Order of two Bloch levels at Γ in a tetragonal lattice with space group P4

A particle in the infinite continuum has H = −∇² + V, with

V = −0.3 C₁ + 0.2 C₂ + 0.2 C₃
C₁ = cos z
C₂ = cos x sin z + cos y sin z
C₃ = cos(2x − y) + cos(x + 2y)

The coordinates are the phases bᵢ·r of the cell's reciprocal basis, so ∇² = ∂x² + ∂y² + 1.5∂z², with energies in units of ħ²b₁²/2m. Reciprocal vectors G = (h, j, l) have integer entries, and |G|² = h² + j² + 1.5l².

At Bloch vector k = (0, 0, 0), sector A is even under (x, y, z) → (−y, x, z). Sector B is odd under (−y, x, z). Bound their lowest levels, E_A and E_B, and Δ = E_B − E_A.

Bounds and percentage ranges are rounded outwards (lower limits down, upper ones up). Percentages and bounds on Δ come from the printed numbers.

Term by term V ≥ −(0.3×1 + 0.2×2 + 0.2×2) = −1.1, and subdividing the cell proves V ≥ v = −0.901.

Sector A has symmetrized waves of kinetic energy 0, 1, 1.5, …, of which seven are needed.

function | kinetic energy t | mean square
f₁ = 1 | 0 | 1
f₂ = cos z | 1.5 | 1/2
f₃ = cos x sin z + cos y sin z | 2.5 | 1/2
f₄ = cos(2x − y) + cos(x + 2y) | 5 | 1
f₅ = cos 2z | 6 | 1/2
f₆ = cos(2x − y) cos z + cos(x + 2y) cos z | 6.5 | 1/2
f₇ = cos x sin 2z + cos y sin 2z | 7 | 1/2

C₁f₁ = f₂
C₂f₁ = f₃
C₃f₁ = f₄
Vf₁ = −0.3 f₂ + 0.2 f₃ + 0.2 f₄
C₁f₂ = (1/2) f₁ + (1/2) f₅
C₂f₂ = (1/2) f₇
C₃f₂ = f₆
Vf₂ = −0.15 f₁ − 0.15 f₅ + 0.2 f₆ + 0.1 f₇

So f₁ has energy θ = 0, and squared couplings (after normalization) w₂ = 0.3²/2 = 0.045, w₃ = 0.2²/2 = 0.02 and w₄ = 0.2² = 0.04. Orthogonal to f₁ and f₂, H ≥ t + v ≥ 1 − 0.901 = 0.099. So E = −0.0511 is a lower bound if the Schur complement of H − E on f₁ and f₂ is nonnegative. Each other function lowers that by at most the product of its couplings over t + v − E, which leaves [[a, b], [b, c]], with
a = 0.0511 − 0.02/1.6501 − 0.04/4.1501 ≥ 0.02934
c = 0.77555 − 0.01125/5.1501 − 0.02/5.6501 − 0.005/6.1501 ≥ 0.76901
b = −0.15
As a > 0 and ac ≥ b², E_A ≥ −0.0511. From above, f₁ + u f₂ has energy (−0.3 u + 0.75 u²)/(1 + 0.5 u²), and u = 0.2 gives E_A ≤ −0.0294.

Sector B starts at t = 1, 2, 2.5, …, of which 13 are needed.

function | t | mean square
g₁ = cos x − cos y | 1 | 1
g₂ = sin x sin y | 2 | 1/4
g₃ = cos x cos z − cos y cos z | 2.5 | 1/2
g₄ = sin x sin y cos z | 3.5 | 1/8
g₅ = cos 2x − cos 2y | 4 | 1
g₆ = cos 2x cos z − cos 2y cos z | 5.5 | 1/2
g₇ = cos 2x sin z − cos 2y sin z | 5.5 | 1/2
g₈ = cos x cos 2z − cos y cos 2z | 7 | 1/2
g₉ = sin 2x sin 2y | 8 | 1/4
g₁₀ = sin 2x sin 2y cos z | 9.5 | 1/8
g₁₁ = cos(3x − y) − cos(x + 3y) | 10 | 1
g₁₂ = cos 2x sin 2z − cos 2y sin 2z | 10 | 1/2
g₁₃ = cos(3x − y) cos z − cos(x + 3y) cos z | 11.5 | 1/2

C₁g₁ = g₃
C₂g₁ = (1/2) g₇
C₃g₁ = g₂ − (1/2) g₅ − g₉ + (1/2) g₁₁
Vg₁ = 0.2 g₂ − 0.3 g₃ − 0.1 g₅ + 0.1 g₇ − 0.2 g₉ + 0.1 g₁₁
C₁g₃ = (1/2) g₁ + (1/2) g₈
C₂g₃ = (1/4) g₁₂
C₃g₃ = g₄ − (1/2) g₆ − g₁₀ + (1/2) g₁₃
Vg₃ = −0.15 g₁ + 0.2 g₄ − 0.1 g₆ − 0.15 g₈ − 0.2 g₁₀ + 0.05 g₁₂ + 0.1 g₁₃

Here θ = 1, and w₂ = 0.2²/4 = 0.01, w₃ = 0.3²/2 = 0.045, w₅ = 0.1² = 0.01, w₇ = 0.1²/2 = 0.005, w₉ = 0.2²/4 = 0.01 and w₁₁ = 0.1² = 0.01. Keeping g₁ and g₃, with E = 0.909 below 2 − 0.901:
a = 0.091 − 0.01/0.19 − 0.01/2.19 − 0.005/3.69 − 0.01/6.19 − 0.01/8.19 ≥ 0.0296
c = 0.7955 − 0.005/1.69 − 0.005/3.69 − 0.01125/5.19 − 0.005/7.69 − 0.00125/8.19 − 0.005/9.69 ≥ 0.7876
b = −0.15
As a > 0 and ac ≥ b², E_B ≥ 0.909. From above, g₁ + u g₃ has energy (1 − 0.3 u + 1.25 u²)/(1 + 0.5 u²), and u = 0.2 gives E_B ≤ 0.971.

So far 0.9384 ≤ Δ ≤ 1.0221, which already puts A lower. Now let P project on a sector's n functions of least kinetic energy, listed above or not. Ritz's upper bound ignores the rest. Schur's lower bound keeps the couplings to them, but lowers V to −0.901 among them. Aronszajn's lowers W = V + 0.901 ≥ 0 to WP(PWP)⁻¹PW, and also bounds the second level, which Temple's inequality needs.

sector | n | Ritz (upper) | Schur | Aronszajn | Temple | (upper − best lower)/splitting | time
A | 1 | 0.000 | −0.088 | −0.080 | −1.061 | 8.0% | 4 ms
A | 4 | −0.029 | −0.052 | −0.051 | −0.098 | 2.2% | 4 ms
A | 9 | −0.0371 | −0.0470 | −0.0468 | −0.0803 | 0.97% | 4 ms
A | 20 | −0.04521 | −0.04532 | −0.04532 | −0.04599 | 0.011% | 5 ms
A | 44 | −0.04530529 | −0.04530626 | −0.04530626 | −0.04532396 | 9.7×10⁻⁵% | 8 ms
B | 1 | 1.00 | 0.88 | 0.89 | 0.36 | 11% | 3 ms
B | 4 | 0.9612 | 0.9515 | 0.9517 | 0.9237 | 0.95% | 2 ms
B | 9 | 0.9575 | 0.9530 | 0.9530 | 0.9318 | 0.45% | 3 ms
B | 20 | 0.9548 | 0.9535 | 0.9535 | 0.9444 | 0.13% | 4 ms
B | 47 | 0.9536351 | 0.9536333 | 0.9536333 | 0.9536078 | 0.00018% | 7 ms

Hence 0.99893859 ≤ Δ ≤ 0.99894136, and A is lower. Among all the levels at this k (uncertified), E_A is band 1 and E_B is band 5.

First-order perturbation theory gives Δ = 1. Second order gives 0 − 0.045/1.5 − 0.02/2.5 − 0.04/5 ≈ −0.046000 for A, which is provably too low, by 0.069% to 0.070% of |Δ|. For B it gives 1 − 0.01/1 − 0.045/1.5 − 0.01/3 − 0.005/4.5 − 0.01/7 − 0.01/9 ≈ 0.953016, which is provably too low, by about 0.062% of |Δ|.

Against E_A ≈ −0.04531, at n = 9 the Ritz value, −0.03719, is 0.00812 too high and the Schur bound, −0.04693, is 0.00162 too low. The omitted part of the state has mean kinetic energy 5.1 and mean potential −0.08 (uncertified), where the bound assumes −0.901. Giving every omitted function the least of their kinetic energies, 4, makes the Schur bound −0.05016, which multiplies its error by 3.0. Using the floor −1.1 instead makes the Schur bound −0.04742, which multiplies its error by 1.3.